9 to 21 fermions held together by anharmonic springs in one dimension

N identical fermions move in the one-dimensional continuum at zero total momentum, with H = Σpᵢ²/2m + Σv(rᵢⱼ) over all pairs and v(r) = r² + 0.1 r⁴. Units are ħ = m = 1. They have three spin states. Bound the bottom E of the spectrum when these hold 3 + 3 + 3, 4 + 4 + 3 or 7 + 7 + 7 particles.

Bounds are rounded outwards (lower ones down, upper ones up), with each boson energy in the summary rounded up. Gaps come from the printed numbers.

Pairs. At zero total momentum H is the sum over pairs of ap² + v with a = 2/N (Hall–Post), so an even pair is above that operator's lowest even level, and an odd pair above its lowest odd one. Even pairs outnumber odd ones by at most Σ(column − row) over the Young diagram whose columns are the spin populations.
Stars. H is also half the sum, over each choice of a central particle, of the others moving independently around it in ap² + v with a = 1/(N − 1) (Lévy-Leblond). They must fill its levels by Pauli's rule. Let Fₙ be the sum of the lowest n, and F′ₙ the same for particles that must vanish at the centre, which see each odd level twice. A spin state with n particles then contributes [(N − n)Fₙ + nF′ₙ₋₁]/2.
Upper bounds come from determinants of oscillator orbitals, the lowest being exp(−r²/2s). With Q quanta, their internal kinetic energy is (Q + (1/2)(N − 1))/2s, and their potential energy is a sum of Talmi integrals Iₖ, the means of v in the densities r²ᵏ exp(−r²/2s). As v is convex in r², any tangent α + λr² lies below it, and that solvable problem bounds E from the same side (envelope theory).

N = 3 + 3 + 3. At a = 2/9 the even and odd levels are at least 0.486 and 1.488. The diagram gives 0, so at least 18 of the 36 pairs are odd, and E ≥ 18 × 0.486 + 18 × 1.488 ≥ 35.53. At a = 1/8 the lowest states are at or above 0.362, 1.103, 1.876 and 2.676, so E ≥ 9 F₃ + 4.5 F′₂ = 9 × 3.341 + 4.5 × 2.206 ≥ 39.99. The determinant has Q = 9 and ⟨H⟩ = 6.5/s + (963/64)I₀ + (225/16)I₁ − (27/32)I₂ + (45/16)I₃ + (315/64)I₄. At s = 0.206, I₀, I₁, … ≈ 0.21873, 0.68165, 1.1785, 1.7093, 2.2741, so ⟨H⟩ ≈ 31.553 + 27.883 and E ≤ 59.44. The tangent at r = 0.846 has α ≈ −0.05122 and λ ≈ 1.143, so E ≥ 36α + 13√(18λ) ≥ 57.12.

N = 4 + 4 + 3. At a = 2/11 the even and odd levels are at least 0.439 and 1.340. The diagram gives −5, so at least 30 of the 55 pairs are odd, and E ≥ 25 × 0.439 + 30 × 1.340 ≥ 51.17. At a = 1/10 the lowest states are at or above 0.323, 0.983, 1.668, 2.377 and 3.106, so E ≥ 7 F₄ + 4 F′₃ + 4 F₃ + 1.5 F′₂ = 7 × 5.351 + 4 × 4.343 + 4 × 2.974 + 1.5 × 1.966 ≥ 69.67. The determinant has Q = 15 and ⟨H⟩ = 10/s + ⟨V⟩. At s = 0.184, ⟨H⟩ ≈ 54.35 + 47.53 and E ≤ 101.88. The tangent at r = 0.889 has α ≈ −0.06246 and λ ≈ 1.158, so E ≥ 55α + 20√(22λ) ≥ 97.51.

N = 7 + 7 + 7. At a = 2/21 the even and odd levels are at least 0.3154 and 0.9589. The diagram gives −42, so at least 126 of the 210 pairs are odd, and E ≥ 84 × 0.3154 + 126 × 0.9589 ≥ 147.3. At a = 1/20 the lowest states are at or above 0.2272, 0.6885, 1.1631, 1.6499, 2.1483, 2.6576, 3.1771 and 3.7064, so E ≥ 21 F₇ + 10.5 F′₆ = 21 × 11.7117 + 10.5 × 9.9920 ≥ 350.8. The determinant has Q = 63 and ⟨H⟩ = 36.5/s + ⟨V⟩. At s = 0.128, ⟨H⟩ ≈ 285.2 + 240.3 and E ≤ 525.5. The tangent at r = 1.01 has α ≈ −0.1041 and λ ≈ 1.204, so E ≥ 210α + 73√(42λ) ≥ 497.2.

Summary. The first bound puts every pair in the even level. The gap is between the best lower bound and the upper one, relative to the trial state's kinetic energy.
N | no Pauli rule | parity | stars | envelope | upper bound | gap
3 + 3 + 3 | 17.49 | 35.53 | 39.99 | 57.12 | 59.44 | 7.4% (envelope)
4 + 4 + 3 | 24.14 | 51.17 | 69.67 | 97.51 | 101.88 | 8.0% (envelope)
7 + 7 + 7 | 66.2 | 147.3 | 350.8 | 497.2 | 525.5 | 9.9% (envelope)
Subtracting the energy of a Gaussian state of as many bosons proves that antisymmetry costs at least 57.12 − 17.54 = 39.58 for N = 9, 97.51 − 24.16 = 73.35 for N = 11 and 497.2 − 66.3 = 430.9 for N = 21.